Three strictly correlated electrons in a row of three Gaussian dots

On a continuous line, the density ρ is a sum of normalized peaks, with weights 1.1 for exp(−x²), 0.9 for exp(−(x − 2)²) and 1 for exp(−0.25(x − 4)²). Pairs at distance d repel with w = 1/(d + 1). V is the least mean repulsion of any plan, a joint distribution of the three positions with density ρ.

Bounds on the repulsion are rounded outwards (lower ones down, upper ones up), but the terms of a sum to the nearest. Gaps come from the printed numbers.

Let N(x) be the mean number to the left of x. For falling, convex w, Seidl's plan is optimal (Colombo, De Pascale and Di Marino): draw t uniformly from (0, 1), and put the electrons where N(x) = t, t + 1 and t + 2. It keeps the count in every interval as steady as whole numbers allow. Here the electrons' territories meet at x = 0.78 and 2.63.

To bound its energy, cut t into K equal slices. Since w is convex, a pair's mean repulsion in a slice is at least w at its mean distance (Jensen), and at most the chord of w there, drawn across all distances that the positions' ranges allow (w at the least, if they are unbounded). For K = 5, with the chords from unrounded positions:
t | ranges of the positions | mean positions | repulsion ≥ | ≤
0 to 0.2 | −∞ to −0.64, 0.78 to 1.22, 2.63 to 3.08 | −1.028, 0.998, 2.845 | 0.3305 + 0.2052 + 0.3512 ≥ 0.886 | 1.007
0.2 to 0.4 | −0.64 to −0.25, 1.22 to 1.62, 3.08 to 3.67 | −0.44, 1.43, 3.36 | 0.3484 + 0.2083 + 0.3413 ≥ 0.898 | 0.918
0.4 to 0.6 | −0.25 to 0.07, 1.62 to 1.96, 3.67 to 4.36 | −0.087, 1.792, 4.010 | 0.3473 + 0.1962 + 0.3108 ≥ 0.854 | 0.869
0.6 to 0.8 | 0.07 to 0.40, 1.96 to 2.28, 4.36 to 5.19 | 0.23, 2.12, 4.75 | 0.3460 + 0.1812 + 0.2755 ≥ 0.802 | 0.817
0.8 to 1 | 0.40 to 0.78, 2.28 to 2.63, 5.19 to ∞ | 0.58, 2.45, 5.98 | 0.3484 + 0.1563 + 0.2208 ≥ 0.725 | 0.820

Averaging over the slices, with the last upper bound standing for V in gap/V:
K | V ≥ | V ≤ | gap/V | time
1 | 0.822 | 2.351 | 183% | 0.01 s
2 | 0.830 | 1.124 | 35% | 0.02 s
5 | 0.8330 | 0.8862 | 6.4% | 0.04 s
20 | 0.8347 | 0.8402 | 0.66% | 0.08 s
100 | 0.83492 | 0.83549 | 0.068% | 0.4 s
500 | 0.834948 | 0.835022 | 0.0089% | 2 s

The dual certificate is the Kantorovich potential u, whose slope at x is the leftward force from the other electrons when one is at x. With u(−∞) = 0, uncertified and from unrounded positions:
x | ρ | N(x) | the others | u′ | u
−1.5 | 0.066 | 0.019 | 0.8, 2.7 | 0.128 | 0.499
−1 | 0.23 | 0.087 | 1.0, 2.8 | 0.157 | 0.571
−0.5 | 0.49 | 0.265 | 1.4, 3.3 | 0.167 | 0.653
0 | 0.64 | 0.554 | 1.9, 4.2 | 0.157 | 0.734
0.5 | 0.55 | 0.858 | 2.4, 5.5 | 0.148 | 0.810
1 | 0.44 | 1.101 | −0.9, 2.8 | 0.008 | 0.855
1.5 | 0.52 | 1.336 | −0.4, 3.5 | −0.008 | 0.855
2 | 0.62 | 1.626 | 0.1, 4.5 | −0.036 | 0.845
2.5 | 0.56 | 1.928 | 0.6, 6.1 | −0.074 | 0.818
3 | 0.41 | 2.169 | −0.7, 1.2 | −0.168 | 0.746
3.5 | 0.32 | 2.347 | −0.3, 1.5 | −0.155 | 0.665
4 | 0.29 | 2.498 | −0.1, 1.8 | −0.136 | 0.592
4.5 | 0.27 | 2.638 | 0.1, 2.0 | −0.117 | 0.529
5 | 0.22 | 2.760 | 0.3, 2.2 | −0.101 | 0.474
5.5 | 0.16 | 2.856 | 0.5, 2.4 | −0.086 | 0.427
6 | 0.10 | 2.921 | 0.6, 2.5 | −0.074 | 0.387
6.5 | 0.059 | 2.961 | 0.7, 2.6 | −0.063 | 0.353
7 | 0.030 | 2.983 | 0.7, 2.6 | −0.053 | 0.325

Moving the peaks, with their shapes fixed (K = 200):
centres | V ≥ | V ≤
0, 1, 2 | 1.14314 | 1.14350
0, 1.5, 3 | 0.97817 | 0.97844
0, 3, 6 | 0.63384 | 0.63404
0, 4, 8 | 0.50929 | 0.50947